Temple and Schur bounds for Cu₅ as a 5-site fragment of the honeycomb lattice

All 5 sites are Cu²⁺ (s = 1/2). H = Σ J Sᵢ·Sⱼ over 4 bonds (model values, cm⁻¹):
J = 70 on 3–4
J = 60 on 1–3
J = 40 on 3–5
J = −9 on 2–4
Bound E(S), the lowest energy of total spin S, and find the ground state's spin.

Bounds are rounded outwards (lower ones down, upper ones up), and the squared elements w and the terms of Schur's sum are rounded up. Errors and differences come from the printed numbers.

With S(…) summing spins, H is H₀ = 60 S(1,4,5)·S₃ plus V = −9 S₂·S₄ + 10 S₃·S₄ − 20 S₃·S₅. If S(1,5), S(1,4,5) and S(1,3,4,5) have spins a, b and c, H₀ has Kambe's levels ε = −30 b(b+1) + 30 c(c+1) − 22.5. Piece by piece,
  −9 S₂·S₄ ≥ −9×(1/2)×(1/2) = −2.25
  10 S₃·S₄ ≥ −10×(1/2)×(1/2 + 1) = −7.5
  −20 S₃·S₅ ≥ −20×(1/2)×(1/2) = −5
So V ≥ −2.25 − 7.5 − 5 = −14.75.

By Weyl, a sector's nth level is at least its nth ε − 14.75; ρ is this bound for n = 2. Its first Kambe state has ⟨H⟩ = η ≥ E, where each bond of V adds J × projection factors × the dot product of the groups it joins. V's squared elements w to other states follow from 6j symbols, and only nonzero ones are listed. Temple gives E ≥ η − Σw/(ρ − η) if η < ρ. The Schur complement gives E ≥ L if L < ρ and Σ w/(ε − 14.75 − L) ≤ η − L.

S = 3/2, 4 multiplets: (a, b, c) = (1, 3/2, 1) at ε = −75, (0, 1/2, 1) at 15, (1, 1/2, 1) at 15, (1, 3/2, 2) at 45.
  η = −75 − 9×(5/12)×(1/2) + 10×(1/3)×(−5/4) − 20×(1/3)×(−5/4) = −1745/24, between −72.709 and −72.708, and ρ = 0.25.
  To (0, 1/2, 1) at 15: w = 20²×1/6 < 66.67
  To (1, 1/2, 1) at 15: w = (−9 + 4×10 + 2×20)²×1/72 < 70.02
  To (1, 3/2, 2) at 45: w = 9²×5/192 < 2.11
  Temple: E ≥ −72.709 − 138.8/72.958 ≥ −74.62.
  Schur: L = −74.56 works, as 66.67/74.81 + 70.02/74.81 + 2.11/104.81 ≤ 0.892 + 0.936 + 0.021 = 1.849 ≤ 1.851.

S = 1/2, 5 multiplets: (a, b, c) = (1, 3/2, 1) at ε = −75, (0, 1/2, 0) at −45, (1, 1/2, 0) at −45, (0, 1/2, 1) at 15, …
  η = −75 − 9×(5/12)×(−1) + 10×(1/3)×(−5/4) − 20×(1/3)×(−5/4) = −805/12, between −67.0834 and −67.0833, and ρ = −59.75.
  To (1, 1/2, 0) at −45: w = 9²×1/6 = 13.5
  To (0, 1/2, 1) at 15: w = 20²×1/6 < 66.667
  To (1, 1/2, 1) at 15: w = (−9 − 2×10 − 20)²×1/18 < 133.39
  Temple: E ≥ −67.0834 − 213.557/7.3333 ≥ −96.21, worse than Weyl's −89.75.
  Schur: L = −71.08 works, as 13.5/11.33 + 66.667/71.33 + 133.39/71.33 ≤ 1.1916 + 0.9347 + 1.8701 = 3.9964 ≤ 3.9966.

Diagonalization certifies −74.2475 ≤ E(3/2) ≤ −74.2474. Errors from that upper end, relative to η − E ≈ −72.708 + 74.2474 = 1.5394, with Schur and Ritz keeping the lowest Kambe states exactly:
  Weyl: ≥ −89.75 (1007%)
  Temple: ≥ −74.62 (24%)
  1 state: ≥ −74.56 (20%), ≤ −72.708 (100%)
  3 states: ≥ −74.2517 (0.28%), ≤ −74.219 (1.8%)
With the true second level, about 9.78, in place of ρ, Temple's formula would give −72.708 − 138.8/82.488 ≈ −74.39, an error of 9.3%.

For other spins Weyl gives E(5/2) ≥ 30.25 from (1, 3/2, 2). So S = 3/2 is lowest, by between −71.08 + 74.2474 = 3.1674 and −67.0833 + 74.2475 = 7.1642 cm⁻¹.